Rydberg blockade on a polyhedron of 14 triangles and 6 pentagons, at detuning Δ = 2

Among 18 atoms, the blockaded pairs are the path 1–2–…–18, 1–3, 1–7, 1–8, 2–11, 2–18, 3–5, 4–15, 4–17, 5–13, 6–9, 6–13, 7–9, 8–10, 10–12, 11–18, 12–14, 14–16, 15–17, 16–18. No such pair may be doubly excited. In units of half the Rabi frequency, H = −Σ σˣᵢ − Δk on the allowed configurations, where k counts excited atoms and Δ = 2. Bound the lowest energy E₀.

Bounds, including those on Hψ/ψ, ⟨k⟩ and the cliques' levels, are rounded outwards (lower ones down, upper ones up). Widths come from the printed bounds.

Keeping the blockade only inside the cliques {1}, {2,11,18}, {3,4,5}, {6,7,9}, {8,10}, {12,13,14}, {15,16,17} enlarges the space, which can only lower the energy. Each clique is then a superatom whose drive grows as √size, with lowest level −(2 + √(4 + 4×3))/2 = −3, −(2 + √(4 + 4×2))/2 > −2.733 and −(2 + √(4 + 4×1))/2 > −2.415, so E₀ ≥ −5×3 − 2.733 − 2.415 = −20.148.

Off-diagonal elements are ≤ 0, so E₀ ≥ min Hψ/ψ for any ψ > 0 (Barta). The N(k) configurations with k excitations leave at most F(k) atoms free to be excited. Take ψ = 1ᵏ. Then Hψ/ψ (last column) is lowest for an excited set that leaves the most free:
k | N | such a set | its free atoms | F | −k − 2k − F ≥
0 | 1 | {} | {1…18} | 18 | −18
1 | 18 | {1} | {4,5,6,9…18} | 13 | −16
2 | 117 | {1,9} | {4,5,11…18} | 10 | −16
3 | 334 | {1,5,9} | {11,12,14…18} | 7 | −16
4 | 402 | {1,5,9,11} | {14,15,16,17} | 4 | −16
5 | 156 | {1,4,6,10,14} | {18} | 1 | −16
6 | 10 | {1,4,6,10,14,18} | {} | 0 | −18
So this ψ gives E₀ ≥ −18.00. From above, ψ = 1.1ᵏ weights the rows by N×1.21ᵏ ≈ 1, 21.8, 171, 592, 862, 405, 31.4. The unrounded weights give ⟨k⟩ ≥ 3.74262, so E₀ ≤ −(2 + 2/1.1)⟨k⟩ ≤ −14.29.

Now let ψ be any function of k. Barta gives E₀ ≥ −16.15 if every ratio r(k) = ψ(k+1)/ψ(k) has F(k)r(k) ≤ 16.15 − 2k − k/r(k−1). Rounding each down:
  r(0) = 16.15/18 → 0.897
  r(1) = (16.15 − 2 − 1/0.897)/13 → 1.002
  r(2) = (16.15 − 4 − 2/1.002)/10 → 1.015
  r(3) = (16.15 − 6 − 3/1.015)/7 → 1.027
  r(4) = (16.15 − 8 − 4/1.027)/4 → 1.063
  r(5) = (16.15 − 10 − 5/1.063)/1 → 1.446
and finally 16.15 − 12 − 6/1.446 ≈ 0.00062 ≥ 0. This is a tridiagonal eigenproblem with squared off-diagonals (k+1)F(k) = 18, 26, 30, 28, 20, 6. Rayleigh's upper bound replaces F(k) by its mean (k+1)N(k+1)/N(k), giving 18, 2²×117/18 ≈ 26.0, 3²×334/117 ≈ 25.7, 4²×402/334 ≈ 19.3, 5²×156/402 ≈ 9.70, 6²×10/156 ≈ 2.31.

Barta's and Rayleigh's bounds, each optimized separately, with parameters counted after symmetry and widths relative to the 2.8625 that driving provably gains below −12:
  ψ(k), from the two tridiagonal eigenvalues (6 parameters): [−16.1475, −14.4359], 60%
  a factor per excited atom (3 parameters): [−18.0000, −14.6068], 119%
  × a function of k (8 parameters): [−16.0679, −14.6153], 51%
  × a factor per free atom (11 parameters): [−15.2832, −14.7470], 19%
  × second-neighbour pair factors (15 parameters): [−15.2683, −14.7712], 17%
  eigenvector (all 1038 configurations): [−14.8626, −14.8625]

Elsewhere ψ(k) gives [−3.66, −3.61] at Δ = −4, [−9.28, −8.48] at Δ = 0 and [−120.31, −120.11] at Δ = 20. For large Δ the ends approach −6Δ − 6/Δ and −6Δ − 2.31/Δ.